Weighted cluster bounds for the spinless t–V model on a chain with four-rings and five sites per cell at n = 1/2

Spinless fermions move on an infinite one-dimensional lattice with sites A, B, C, D and E in each cell. Each cell's bonds, with the far end's cell offset in brackets, are of three types:
  α: A–E
  β: B–C, C–D
  γ: B–E, D–E, E–B(1), E–D(1)
Coordination numbers are 1 for A, 3 for B and D, 2 for C, and 5 for E.

  H = Σ_bonds [−t T_ij + V q_i q_j],

with T_ij = c†_i c_j + h.c. and q_i = n_i − ½. Here t = 1 and V = 1.5. There are n = 1/2 fermions per site, or 5/2 per cell, and e is the ground-state energy per site. How well do clusters of 2 to 14 sites bound e from below?

Bounds are rounded outwards (lower ones down, upper ones up). Unless stated otherwise, gaps and percentages come from the printed numbers.

Single bonds. First write H as a sum of two-site operators h.
  α, 1 per cell (1 = A, 2 = E): h = −T_12 + 1.5 q_1 q_2. With N = 0 to 2 fermions the lowest levels are 0.375, −1.375 and 0.375.
  β, 2 per cell (1 = B, 2 = C): the same h as α.
  γ, 4 per cell (1 = B, 2 = E): the same h as α.
The minima add, so e ≥ [−1.375 + 2 × (−1.375) + 4 × (−1.375)]/5 = −1.9250.

Upper bounds come from trial states. Uncorrelated sites, filled at random, have energy 0. A Hartree–Fock state in a quadrupled cell (densities that differ by up to 0.74 on equivalent sites) gives e ≤ −0.79367. A matrix-product state of bond dimension 16 gives e ≤ −0.80027. Large domains of trial states with densities 2/5 and 3/5 give e ≤ −0.84369. A gap is the distance from a lower bound to −0.84369, relative to the energy 0.84369 gained over the uncorrelated sites.

Anderson's clusters. Averaging a ground state over the lattice's symmetries keeps its energy and gives equivalent terms equal means. The equivalent sites are B ~ D. So if a cluster operator h has the same total coefficient, for each type of term, as one cell of H, then 5e = ⟨h⟩, which is at least the lowest level λ of h over all sectors of particle number. Particle–hole symmetry makes a chemical potential unnecessary. A cluster's means refer to the lowest state of h, or to a mixture if there are several. Several clusters (I, II, …) may share h, and then their λ add. In equal sharing, each of them counts once for every symmetric copy that it has per cell. The table gives the lower bound on e when each total is shared equally, and when the shares are optimized. Sites are named by position, so B1 is site B of cell 1.
row | sites | shape | bonds | largest sector | equal weights | optimized | gap | seconds
(a) | A0 B0 E0; B0 C0 D0 | path; path | 1α 1γ; 2β | 3 | −1.48753 | −1.48753 | 76% | <0.1
(b) | A0 B0 C0 E0 | path | 1α 1β 1γ | 6 | −1.30575 | −1.30575 | 55% | <0.1
(c) | A0 B0 C0 D0 E0 | 4-ring, one dangling site | 1α 2β 2γ | 10 | −0.98371 | −0.98371 | 17% | <0.1
(d) | A0 E0 B1 C1 E1 | tree | 1α 1β 2γ | 10 | −1.10955 | −1.09928 | 30% | <0.1
(e) | A0 E0 B1 C1 D1 E1 | three 4-rings, one dangling site | 1α 2β 4γ | 20 | −0.93342 | −0.89736 | 6.4% | <0.1
(f) | A0 E0 A1 B1 C1 D1 E1 | three 4-rings, two dangling sites | 2α 2β 4γ | 35 | −0.89004 | −0.89004 | 5.5% | <0.1
(g) | A0 B0 C0 D0 E0 B1 C1 D1 | two 4-rings, one dangling site | 1α 4β 4γ | 70 | −0.88243 | −0.88243 | 4.6% | <0.1
(h) | A0 B0 D0 E0 B1 C1 D1 E1 | three 4-rings, three dangling sites | 1α 2β 6γ | 70 | −0.90283 | −0.85673 | 1.5% | 0.1
(i) | A0 B0 C0 D0 E0 B1 C1 D1 E1 | four 4-rings, one dangling site | 1α 4β 6γ | 126 | −0.90745 | −0.85330 | 1.1% | 0.1
(j) | E0 A1 B1 C1 D1 E1 B2 C2 D2 E2 | six 4-rings, one dangling site | 1α 4β 8γ | 252 | −0.91518 | −0.84839 | 0.56% | 0.1
(k) | A0 E0 A1 B1 C1 D1 E1 A2 B2 C2 D2 E2 | six 4-rings, three dangling sites | 3α 4β 8γ | 924 | −0.87117 | −0.84833 | 0.55% | 0.6
(l) | E0 A1 B1 C1 D1 E1 B2 C2 D2 E2 B3 C3 D3 E3 | nine 4-rings, one dangling site | 1α 6β 12γ | 3432 | −0.92939 | −0.84838 | 0.56% | 4
With equal weights (h), (i), (j) and (l) each lose to some smaller cluster. Optimized, (h) with 8 sites beats every equal-weight row.

Number the sites as listed, from 1. Row (d) has bonds α 12, β 34, γ 23 35. Its optimized weights round to
  h = −T_12 − 2 T_34 − 2.32 T_23 − 1.68 T_35 + 1.5 q_1 q_2 + 3 q_3 q_4 + 3.62 q_2 q_3 + 2.38 q_3 q_5.
With 0, 1, 2, … fermions the lowest levels are about 2.62, −4.36, −5.496, −5.496, −4.36, 2.62. The proved minimum gives e ≥ −5.49639/5 ≥ −1.09928.

Row (e) has bonds α 12, β 34 45, γ 23 25 36 56. Its optimized weights round to
  h = −T_12 − 2(T_34 + T_45)/2 − 2.33(T_23 + T_25)/2 − 1.67(T_36 + T_56)/2 + 1.5 q_1 q_2 + 3(q_3 q_4 + q_4 q_5)/2 + 6.62(q_2 q_3 + q_2 q_5)/2 − 0.62(q_3 q_6 + q_5 q_6)/2.
The levels are about 2.62, −2.78, −4.484, −4.487, −4.484, −2.78, 2.62. The proved minimum gives e ≥ −4.48691/5 ≥ −0.89739. A separate certificate, not shown, has less rounded coefficients, and its own minimum over all particle numbers gives −0.89736.

Row (i) has bonds α 15, β 23 34 67 78, γ 25 45 56 58 69 89. In its certificate, h is the sum over rows of the coefficient times the average of the operators.
operators | equal share | mean at equal shares (uncertified) | optimized coefficient, rounded
T_ij on β bonds, total −2:
  T_23, T_34 | 1/2 | 0.59 | −0.14
  T_67, T_78 | 1/2 | 0.36 | −1.86
T_ij on γ bonds, total −4:
  T_25, T_45 | 1/3 | 0.25 | −1.29
  T_56, T_58 | 1/3 | 0.20 | −1.68
  T_69, T_89 | 1/3 | 0.48 | −1.03
q_i q_j on β bonds, total 3:
  q_2 q_3, q_3 q_4 | 1/2 | −0.17 | −0.04
  q_6 q_7, q_7 q_8 | 1/2 | −0.18 | 3.04
q_i q_j on γ bonds, total 6:
  q_2 q_5, q_4 q_5 | 1/3 | −0.11 | 0.45
  q_5 q_6, q_5 q_8 | 1/3 | −0.10 | 5.82
  q_6 q_9, q_8 q_9 | 1/3 | −0.18 | −0.27
The terms that leave no choice add −T_15 + 1.5 q_1 q_5.
The levels are about 2.62, −2.32, −4.233, −4.265, −4.267, −4.267, −4.265, −4.233, −2.32, 2.62. The proved minimum gives e ≥ −4.26677/5 ≥ −0.85336. A separate certificate with less rounded coefficients gives −0.85330. Equal weights let ⟨T_69⟩ exceed ⟨T_56⟩ by 0.28, and the optimum brings both to about 0.27.

Reweighting (i) gains 0.05415, or 85% of its gap at equal weights. By the unrounded bounds of separate runs, reweighting only q_i q_j gives 51% of that gain and only T_ij gives 45%.

The gap 0.00961 of (i) splits among the terms of H by the difference of their uncertified means:
term | coefficient per site | mean in the bound | in the best trial state | part of the gap
T_ij on α bonds | −0.2 | 0.57081 | 0.57253 | −0.00034
T_ij on β bonds | −0.4 | 0.49910 | 0.50671 | −0.00304
T_ij on γ bonds | −0.8 | 0.26645 | 0.24375 | 0.01816
q_i q_j on α bonds | 0.3 | −0.19620 | −0.20561 | −0.00282
q_i q_j on β bonds | 0.6 | −0.17574 | −0.17960 | −0.00232
q_i q_j on γ bonds | 1.2 | −0.13502 | −0.13506 | −0.00005
These approximate parts add up to 0.00959.

Result: −0.84833 ≤ e ≤ −0.84369, a gap of 0.55%. The lower bound comes from row (k), by a separate certificate that is not shown. The best single-domain mean-field energy found, −0.79367, is too high by 0.05002 to 0.05466.